Consistent marginals for the spin-1 Heisenberg chain with single-ion anisotropy

Each site n ∈ ℤ has a spin Sₙ of length 1 (ħ = 1), and

H = Σₙ [Sₙ·Sₙ₊₁ + (Sᶻₙ)²].

Bound the ground-state energy per site, e, by requiring a cluster's density matrix to look translation invariant.

Gaps and percentages come from the printed, rounded numbers, unless stated otherwise.

On S₁…S₄, sharing each term equally among its copies gives

K = (1/3) (S₁·S₂ + S₂·S₃ + S₃·S₄) + (1/4) [(Sᶻ₁)² + (Sᶻ₂)² + (Sᶻ₃)² + (Sᶻ₄)²],

whose translates add up to H. The lowest sectors of K begin at −1.00924 for total Sᶻ = 0 (19 states), −0.842 for ±1 (16) and −0.310 for ±2 (10). So e ≥ −1.0093 (bounds are verified and rounded outwards). Averaged over translations, the true state has the same reduced density matrix (marginal) on S₁S₂S₃ and S₂S₃S₄, and minimizing ⟨K⟩ under that condition raises the bound to −0.9493. To see what matters, each row below requires one more operator to have the same mean on all its copies in the cluster. Each was picked for its gain and simplicity, from up to 13 tried at that step.

operator | copies' means in the previous optimal density matrix | e ≥ | part of the full gain so far | lost if only this row is dropped (from unrounded values)
SˣₙSˣₙ₊₁(Sᶻₙ₊₂)² + SʸₙSʸₙ₊₁(Sᶻₙ₊₂)² | −0.55, −0.29 | −0.9744 | 58% | under 0.1%
(Sᶻₙ)² | 0.37, 0.46, 0.41, 0.43 | −0.9578 | 86% | 28%
Sₙ·Sₙ₊₁ | −1.42, −1.31, −1.42 | −0.9493 | 100% | 14%

The multipliers of these conditions add terms that cancel between translates. Rounded, they give the certificate

K′ = 0.25 S₁·S₂ + 0.5 S₂·S₃ + 0.25 S₃·S₄ + 0.5 (Sᶻ₂)² + 0.5 (Sᶻ₃)².

The multiplier of SˣₙSˣₙ₊₁(Sᶻₙ₊₂)² + SʸₙSʸₙ₊₁(Sᶻₙ₊₂)² rounds to zero. The lowest sectors of K′ begin at −0.95013 for total Sᶻ = 0, −0.884 for ±1 and −0.645 for ±2. So e ≥ −0.9502. The last row's −0.9493 uses the multipliers before rounding, in a separate certificate.

On S₁…S₅, equal shares give −0.9656, and equal marginals on S₁…S₄ and S₂…S₅ give −0.9092.

operator | copies' means in the previous optimal density matrix | e ≥ | part of the full gain so far
(Sᶻₙ)² | 0.35, 0.46, 0.42, 0.46, 0.35 | −0.9431 | 40%
SˣₙSˣₙ₊₁ + SʸₙSʸₙ₊₁ | −1.24, −1.04, −1.04, −1.24 | −0.9095 | 99.5%

Rounded, the multipliers of these conditions give

K″ = 0.25 S₁·S₂ + 0.25 S₂·S₃ + 0.25 S₃·S₄ + 0.25 S₄·S₅ + 0.05 (Sᶻ₁)² + 0.25 (Sᶻ₂)² + 0.4 (Sᶻ₃)² + 0.25 (Sᶻ₄)² + 0.05 (Sᶻ₅)² − 0.15 (Sˣ₁Sˣ₂ + Sʸ₁Sʸ₂) + 0.15 (Sˣ₂Sˣ₃ + Sʸ₂Sʸ₃) + 0.15 (Sˣ₃Sˣ₄ + Sʸ₃Sʸ₄) − 0.15 (Sˣ₄Sˣ₅ + Sʸ₄Sʸ₅).

The lowest sectors of K″ begin at −0.91123 for total Sᶻ = 0, −0.880 for ±1 and −0.712 for ±2. So e ≥ −0.9113. The last row's −0.9095 uses the multipliers before rounding, and the full −0.9092 uses all the conditions, in separate certificates.

Matrix-product states of bond dimension χ give e ≤ −0.817 (χ = 2), −0.848 (χ = 4) and −0.854 (χ = 8 to 32). The best product state found has −0.563, so the correlation energy is about 0.291. The table's three lower bounds impose no condition, equal means for the terms of H, and equal marginals. The gap from the third to −0.854 is given relative to the correlation energy.

cluster | states | no condition | terms of H | marginals | gap | time
S₁S₂ | 9 | −1.415 | −1.415 | −1.415 | 193% | 0.4 s
S₁S₂S₃ | 27 | −1.064 | −1 | −1 | 50% | 0.07 s
S₁…S₄ | 81 | −1.0093 | −0.9493 | −0.9493 | 33% | 0.1 s
S₁…S₅ | 243 | −0.9656 | −0.911 | −0.9092 | 19% | 0.3 s

Hence −0.9092 ≤ e ≤ −0.854. The lower bound comes from the marginals on S₁…S₅, by a separate certificate that is not printed. On S₁…S₅, operators outside H close 3% of the gap left at −0.911.

uncertified mean | optimum on 4 spins | on 5 | trial state
Sₙ·Sₙ₊₁ | −1.391 | −1.336 | −1.286
(Sᶻₙ)² | 0.442 | 0.427 | 0.432
SˣₙSˣₙ₊₁(Sᶻₙ₊₂)² + SʸₙSʸₙ₊₁(Sᶻₙ₊₂)² | −0.475 | −0.449 | −0.442

The optimum has entropy under 0.01 bits on S₁…S₄ but 1.43 on S₁S₂S₃, a drop that no translation-invariant state can have. On S₁…S₅ the drop is 1.4 bits.

With coefficient g on O = (Sᶻₙ)², equal marginals within S₁…S₅ and freshly optimized trial states with χ ≤ 16 give:

g | e ≥ | e ≤ | product state | gap | ⟨O⟩ at the optimum | in the trial state
0.25 | −1.280 | −1.242 | −0.879 | 10% | 0.584 | 0.604
0.5 | −1.145 | −1.099 | −0.766 | 14% | 0.512 | 0.546
1 | −0.9092 | −0.854 | −0.563 | 19% | 0.427 | 0.432
1.5 | −0.718 | −0.667 | −0.391 | 18% | 0.339 | 0.318
2 | −0.570 | −0.532 | −0.250 | 13% | 0.255 | 0.228